Contact wells on a network of wires

(a) A network has the vertices A, B, C, D, wires of lengths AB = 1, BC = 2, CD = 2 and BD = 1, and one infinite lead at A, two infinite leads at B and one infinite lead at D. A continuous ψ on it has the energy ∫ψ′² − Σgᵢψ(i)², with g = (2, −1, 1, 2) at the vertices. Enclose the lowest energy E₀.
(b) As in (a), with g = (2, −1, 2, 2).

Bounds are rounded outwards (lower ones down, upper ones up). Gaps and percentages come from the rounded numbers as printed.

(a) At fixed values v on the wells, the least ∫(ψ′² + κ²ψ²) is κv·Mv. A stretch of length L adds coth κL to M's diagonal at both ends and −1/sinh κL between them, and a half-line adds 1. So E₀ ≥ −κ² exactly when κM − diag g ≥ 0, and as no off-diagonal entry is positive it is enough that κ(Mv)ᵢ ≥ gᵢvᵢ for one positive v. Rational e^κ makes M rational.

κ = ln 4 gives (coth, 1/sinh) = (17/15, 8/15) for L = 1 and (257/255, 32/255) for L = 2. With v = (1, 1, 1, 1),
  (8/5) ln 4 ≥ 2, as (Mv)₁ = 32/15 − 8/15 = 8/5
  (347/85) ln 4 ≥ −1, as (Mv)₂ = −8/15 + 269/51 − 32/255 − 8/15 = 347/85
  (30/17) ln 4 ≥ 1, as (Mv)₃ = −32/255 + 514/255 − 32/255 = 30/17
  (211/85) ln 4 ≥ 2, as (Mv)₄ = −8/15 − 32/255 + 267/85 = 211/85
so E₀ ≥ −ln²4 > −1.922.

κ = ln(5/2) gives (coth, 1/sinh) = (29/21, 20/21) for L = 1 and (641/609, 200/609) for L = 2. With v = (15, 3, 2, 3),
  (230/7) ln(5/2) ≥ 30, as (Mv)₁ = 250/7 − 20/7 = 230/7
  −(31/87) ln(5/2) ≥ −3, as (Mv)₂ = −100/7 + 3541/203 − 400/609 − 20/7 = −31/87
  (1364/609) ln(5/2) ≥ 2, as (Mv)₃ = −200/203 + 2564/609 − 200/203 = 1364/609
  (4133/609) ln(5/2) ≥ 6, as (Mv)₄ = −20/7 − 400/609 + 2091/203 = 4133/609
so E₀ ≥ −ln²(5/2) > −0.840.

κ = ln(7/3) gives (coth, 1/sinh) = (29/20, 21/20) for L = 1 and (1241/1160, 441/1160) for L = 2. Then v = (4, 1, 1, 1) has Mv = (35/4, 197/580, 40/29, 303/145), and κv·Mv = (35 + 197/580 + 40/29 + 303/145) ln(7/3) < 32 − 1 + 1 + 2 = Σgv². So E₀ ≤ −ln²(7/3) < −0.717.

So −0.840 ≤ E₀ ≤ −0.717, a gap of 15% of |E₀|. Numerically (uncertified) E₀ ≈ −0.8017. On the same scale the lower bounds −1.922 and −0.840 miss it by 140% and 4.8%, and the upper by 11%.

(b) κ = ln 4 gives (coth, 1/sinh) = (17/15, 8/15) for L = 1 and (257/255, 32/255) for L = 2. With v = (1, 1, 1, 1),
  (8/5) ln 4 ≥ 2, as (Mv)₁ = 32/15 − 8/15 = 8/5
  (347/85) ln 4 ≥ −1, as (Mv)₂ = −8/15 + 269/51 − 32/255 − 8/15 = 347/85
  (30/17) ln 4 ≥ 2, as (Mv)₃ = −32/255 + 514/255 − 32/255 = 30/17
  (211/85) ln 4 ≥ 2, as (Mv)₄ = −8/15 − 32/255 + 267/85 = 211/85
so E₀ ≥ −ln²4 > −1.922.

κ = ln 3 gives (coth, 1/sinh) = (5/4, 3/4) for L = 1 and (41/40, 9/40) for L = 2. With v = (2, 1, 5, 2),
  (15/4) ln 3 ≥ 4, as (Mv)₁ = 9/2 − 3/4 = 15/4
  (7/5) ln 3 ≥ −1, as (Mv)₂ = −3/2 + 221/40 − 9/8 − 3/2 = 7/5
  (383/40) ln 3 ≥ 10, as (Mv)₃ = −9/40 + 41/4 − 9/20 = 383/40
  (187/40) ln 3 ≥ 4, as (Mv)₄ = −3/4 − 9/8 + 131/20 = 187/40
so E₀ ≥ −ln²3 > −1.207.

κ = ln(11/4) gives (coth, 1/sinh) = (137/105, 88/105) for L = 1 and (14897/14385, 3872/14385) for L = 2. Then v = (2, 1, 7, 2) has Mv = (132/35, 1959/4795, 196942/14385, 56942/14385), and κv·Mv = (264/35 + 1959/4795 + 196942/2055 + 113884/14385) ln(11/4) < 8 − 1 + 98 + 8 = Σgv². So E₀ ≤ −ln²(11/4) < −1.023.

So −1.207 ≤ E₀ ≤ −1.023, a gap of 18% of |E₀|. Numerically (uncertified) E₀ ≈ −1.0290. On the same scale the lower bounds −1.922 and −1.207 miss it by 87% and 17%, and the upper by 0.58%.